Heat-bath dynamics of a binary source with two bits of memory

A doubly infinite stationary sequence of bits continues with a 1 after 00, 01, 10 and 11 with probabilities 1/3, 3/4, 1/4 and 1/2. At rate 1 each site is redrawn given all the others. Bound the generator's gap Δ in equilibrium.

All bounds are rounded outwards (lower ones down, upper ones up), and net rates are rounded down. The percentage width comes from the printed bounds, as does the percentage after “at least”, which is rounded down.

Minus the generator is H = Σhᵢ, with projectors hᵢ = 1 − (conditional average over site i). In each context, with a dot for that site, the odds of 0:1 are
128:27 in 00·00
64:9 in 00·01 10·00
4:9 in 00·10 01·00
4:3 in 00·11 11·00
2:3 in 01·01 10·10
1:12 in 01·10
1:4 in 01·11 11·10
32:3 in 10·01
2:1 in 10·11 11·01
3:4 in 11·11

Path coupling gives Δ ≥ κ if a one-site difference between two copies always heals faster, by κ, than it spreads. It spreads to a neighbour at the difference of that neighbour's two flip rates. The worst contexts, one for each net rate:
context | healing rate | spreading rates at offsets −2,−1,1,2 | net
0000·0001 | 1 | 576/11315, 1044/2015, 1044/2015, 96/2555 | −0.125
1000·0011 | 1 | 96/2555, 1044/2015, 174/365, 2/21 | −0.128
0000·0000 | 1 | 576/11315, 1044/2015, 1044/2015, 576/11315 | −131/949
0000·0011 | 1 | 576/11315, 1044/2015, 174/365, 2/21 | −0.141
1001·1001 | 1 | 4/15, 156/511, 156/511, 4/15 | −0.144
So it fails.

H² is H plus anticommutators, and only nearby ones can be negative. They obey {hᵢ,hⱼ} ≥ −c(hᵢ + hⱼ), with c the largest canonical correlation below 1 between the two sites, given the rest. The leading cases at each distance, one for each nonzero value:
context | joint weights | c²
00··00 | [[512,108], [108,243]] | 112752²/(620·351·620·351) = 0.2684
00··01 | [[256,36], [54,81]] | 18792²/(292·135·310·117) = 0.2470
00··10 | [[64,144], [9,108]] | 5616²/(208·117·73·252) = 36/511
00··11 | [[64,48], [9,36]] | 1872²/(112·45·73·84) = 0.1134
01··01 | [[32,3], [72,36]] | 936²/(35·108·104·39) = 2/35
10··01 | [[128,18], [18,27]] | 3132²/(146·45·146·45) = 0.2273
10··11 | [[32,24], [3,12]] | 312²/(56·15·35·36) = 0.09197
00·1·00 | [[16,36], [36,27]] | 864²/(52·63·52·63) = 0.0696
00·1·01 | [[8,12], [18,9]] | 144²/(20·27·26·21) = 32/455
00·1·11 | [[4,16], [9,12]] | 96²/(20·21·13·28) = 0.0603
01·1·01 | [[2,3], [24,12]] | 48²/(5·36·26·15) = 32/975
10·1·01 | [[4,6], [6,3]] | 24²/(10·9·10·9) = 16/225
10·1·11 | [[2,8], [3,4]] | 16²/(10·7·5·12) = 32/525
11·1·11 | [[3,12], [12,16]] | 96²/(15·28·15·28) = 64/1225
So c ≤ 0.519 and 4/15 at distances 1 and 2: H² ≥ (1 − 2Σc)H has coefficient −0.571 and fails.

The transfer matrix on 00, 01, 10, 11 is [[8,4,0,0], [0,0,3,9], [9,3,0,0], [0,0,6,6]]/12. From (x − 1)(48x³ − 8x² + 5x + 1) = 0 its top eigenvalue is 1, with left vector (9, 4, 4, 6) and right (1, 1, 1, 1). So P(000) = 6/23, P(001) = 3/23, P(010) = 1/23, P(011) = 3/23, P(100) = 3/23, P(101) = 1/23, P(110) = 3/23, P(111) = 3/23.

Upper bounds. A test function Σₓe^(ikx)uₓ gives Δ ≤ f/S, its Dirichlet form over its variance, per site. Below, [w] is 1 where the string w occurs and 0 elsewhere. For u = [0] at k = π/3, f sums probability × rate × |change|² over one direction of each move that contributes: 00(1→0)00 9/368 × 128/155 × 1; 00(1→0)01 3/368 × 64/73 × 1; 00(1→0)10 9/184 × 4/13 × 1; 00(1→0)11 9/184 × 4/7 × 1; 10(1→0)00 3/368 × 64/73 × 1; 10(1→0)01 1/368 × 32/35 × 1; 10(1→0)10 3/184 × 2/5 × 1; 10(1→0)11 3/184 × 2/3 × 1; 01(1→0)00 9/184 × 4/13 × 1; 01(1→0)01 3/184 × 2/5 × 1; 01(1→0)10 3/92 × 1/13 × 1; 01(1→0)11 3/92 × 1/5 × 1; 11(1→0)00 9/184 × 4/7 × 1; 11(1→0)01 3/184 × 2/3 × 1; 11(1→0)10 3/92 × 1/5 × 1; 11(1→0)11 3/92 × 3/7 × 1. S is the Fourier sum of the covariances at all distances. The best few distinct bounds from each length of string, with k the best multiple of π/2 or π/3 for each u:
u | mean | covariance at distance 0, 1, … | k | S | f | Δ ≤
[0] | 13/23 | 130/529, 38/529, −8/529 | π/3 | 1552/4209 | 0.187 | 0.508
[00] | 9/23 | 126/529, 57/529, 11/529 | 0 | 0.4586 | 0.2687 | 0.586
[11] | 6/23 | 102/529, 33/529, −3/1058 | π/3 | 400/1403 | 313/1495 | 0.735
[000] | 6/23 | 102/529, 56/529, 76/1587 | 0 | 0.5025 | 0.3274 | 0.652
[001] | 3/23 | 60/529, −9/529, −9/529 | π/3 | 186/1403 | 0.1219 | 0.920
[0000] | 4/23 | 76/529, 136/1587, 224/4761, 304/14283 | 0 | 0.4527 | 0.3336 | 0.737
Optimizing u on 3, 4, 5, 7, 9 sites (4, 8, 16, 64, 256 parameters, 0.5 s) gives Δ ≤ 0.4941, 0.49269, 0.49259, 0.49257, 0.49257 at k = 13π/48.

Lower bounds. Let εₘ be the least nonzero level of m consecutive terms with the worst fixed boundary. Terms more than 2 apart commute, so their products are ≥ 0, and ‖h‖ ≤ 1. Squaring the block and adding its translates, as Knabe did, then gives Δ ≥ (mεₘ − 2²)/(m − 2), which no length below makes positive. A semidefinite program also finds a γ for which H² − γH splits into positive m-term pieces and positive distant products, so Δ ≥ γ.
m | largest matrix | εₘ ≥ | that boundary | unknowns in the program | γ | seconds
3 | 8 | 0.4532 | 00…00 | 96 | 0.474 | 0.07
4 | 16 | 0.4624 | 10…01 | 448 | 0.4892 | 0.1
5 | 32 | 0.4785 | 10…01 | 1920 | 0.49186 | 2
6 | 64 | 0.4774 | 00…00 | – | not run | 0.04
7 | 128 | 0.4735 | 00…00 | – | not run | 0.1
8 | 256 | 0.4773 | 00…01 | – | not run | 0.6

So 0.49186 ≤ Δ ≤ 0.49257, a width of 0.14% of the upper bound. The level ε₈ ≤ 0.4774, with 7, 22, 18, 3, 3, 18, 22, 7% of its energy on successive terms (averaged over its degenerate states), lies at least 2.9% below Δ: the ends put it inside the bulk gap.